Casimir bounds for Ni₁₂ as a ring of 12 with third-neighbour bonds

All 12 sites are Ni²⁺ (s = 1). H = Σ J Sᵢ·Sⱼ over 24 bonds (model values, cm⁻¹):
J = 12 on 1–2, 1–12, 2–3, 3–4, 4–5, 5–6, 6–7, 7–8, 8–9, 9–10, 10–11, 11–12
J = 10 on 1–4, 1–10, 2–5, 2–11, 3–6, 3–12, 4–7, 5–8, 6–9, 7–10, 8–11, 9–12
Bound E₀, the lowest of its 531,441 energies, by splitting H into solvable pieces.

Bounds, including those in the coupled state's steps, are rounded outwards (lower ones down, upper ones up). Gaps, the slack and its shares come from the printed numbers.

If H is a sum of pieces, E₀ is at least the sum of their lowest eigenvalues. S(A) sums the spins on the sites A, so S(A)² = Σ s(s+1) + 2Σ Sᵢ·Sⱼ. Two such spins of sizes a and b, coupled to c (written a ⊗ b → c), have S(A)·S(B) = [c(c+1) − a(a+1) − b(b+1)]/2. Images are under the 24 symmetries generated by (2 12)(3 11)(4 10)(5 9)(6 8) and (1 2 3 4 5 6 7 8 9 10 11 12).

Minimizing each bond, E₀ ≥ −12×12×1×(1 + 1) − 12×10×1×(1 + 1) = −528. That would need S₁·S(2,4,10,12) = −4×2 = −8, below its minimum −5.

A star is a site with some of its neighbours. A linear program shares the couplings among stars:
  5 S₁·S(2,4,10,12) ≥ −5×1×(4 + 1) = −25 [12 images]
  S₁·S(2,12) ≥ −1×(2 + 1) = −3 [12 images]
Pairs in several pieces get their full J: 2×5 + 2×1 = 12 on 1–2; 2×5 = 10 on 1–4 (and pairs equivalent by symmetry). So E₀ ≥ −12×25 − 12×3 = −336. Bicliques such as S(1,3)·S(2,4,12) gain nothing.

Any state's mean energy bounds E₀ from above. A collinear state with 2, 4, 6, 8, 10, 12 down satisfies every bond and gives −12×12 − 12×10 = −264. In a coupled state Sᵢ acts as gᵢS(A) (projection theorem), with g = 1 at first. Joining A to B adds the energy K times the product S(A)·S(B), where K = Σ J gᵢgⱼ over the bonds between them:
  Align S(1,3,5,11) to 4: g = 1/4.
  Align S(4,6,8,10) to 4: g = 1/4.
  S(4,6,8,10) with S₇, 4 ⊗ 1 → 3: product (12 − 20 − 2)/2 = −5, K = 2×10×(1/4) + 2×12×(1/4) = 11, energy −55; g scales by (20 − 5)/12 = 5/4 and −1/4.
  S(1,3,5,11) with S₂, 4 ⊗ 1 → 3: product (12 − 20 − 2)/2 = −5, K = 2×12×(1/4) + 2×10×(1/4) = 11, energy −55; g scales by (20 − 5)/12 = 5/4 and −1/4.
  S(4,6,7,8,10) with S₁₂, 3 ⊗ 1 → 4: product (20 − 12 − 2)/2 = 3, K = 0, energy 0; g scales by (12 + 3)/20 = 3/4 and 1/4.
  S(1,2,3,5,11) with S(4,6,7,8,10,12), 3 ⊗ 4 → 1: product (2 − 12 − 20)/2 = −15, K = 5×10×(15/64)×(5/16) + 2×12×(1/4)×(5/16) + 4×12×(15/64)×(5/16) + 10×(1/4)×(5/16) = 5035/512, energy < −147.509; g scales by (12 − 15)/2 = −3/2 and 5/2.
  S(1…8,10,11,12) with S₉, 1 ⊗ 1 → 0: product (0 − 2 − 2)/2 = −2, K = 10×(75/128) + 2×12×(75/128) + 10×(5/8) = 1675/64, energy −1675/32.
So E₀ ≤ −2×55 − 147.509 − 1675/32 < −309.85, with S = 0.

method | certified E₀ | relative gap to −321.04
24 bonds | ≥ −528.00 | 64%
+ 132 stars | ≥ −336.00 | 4.7%
+ 39 bicliques | ≥ −336.00 | 4.7%
+ mixtures of S(A)², S(B)², S(A)·S(B) on pairs, ≤ 6 connected sites, stars or bicliques (<0.1 s) | ≥ −336.00 | 4.7%
SDP, ⟨O†O⟩ ≥ 0 for O linear in the spins (6 moments, <0.1 s) | ≥ −528.01 | 64%
SDP, O quadratic (126 moments, 0.2 s) | ≥ −322.12 | 0.34%
collinear | ≤ −264.00 | 18%
coupled | ≤ −309.85 | 3.5%
matrix-product state (80 multiplets kept, S = 0, 1 s) | ≤ −321.04 | 0

Uncertified ⟨Sᵢ·Sⱼ⟩, averaged over images, in the matrix-product state (coupled state in brackets): −1.253 (−1.174) on 1–2, −1.172 (−1.174) on 1–4. The last split's slack, −321.04 + 336 = 14.96, divides among its pieces by how far their means in that state (from unrounded correlations) exceed their minima:
piece | mean | minimum | share with images
5 S₁·S(2,4,10,12) | −24.25 | −25 | 60%
S₁·S(2,12) | −2.506 | −3 | 40%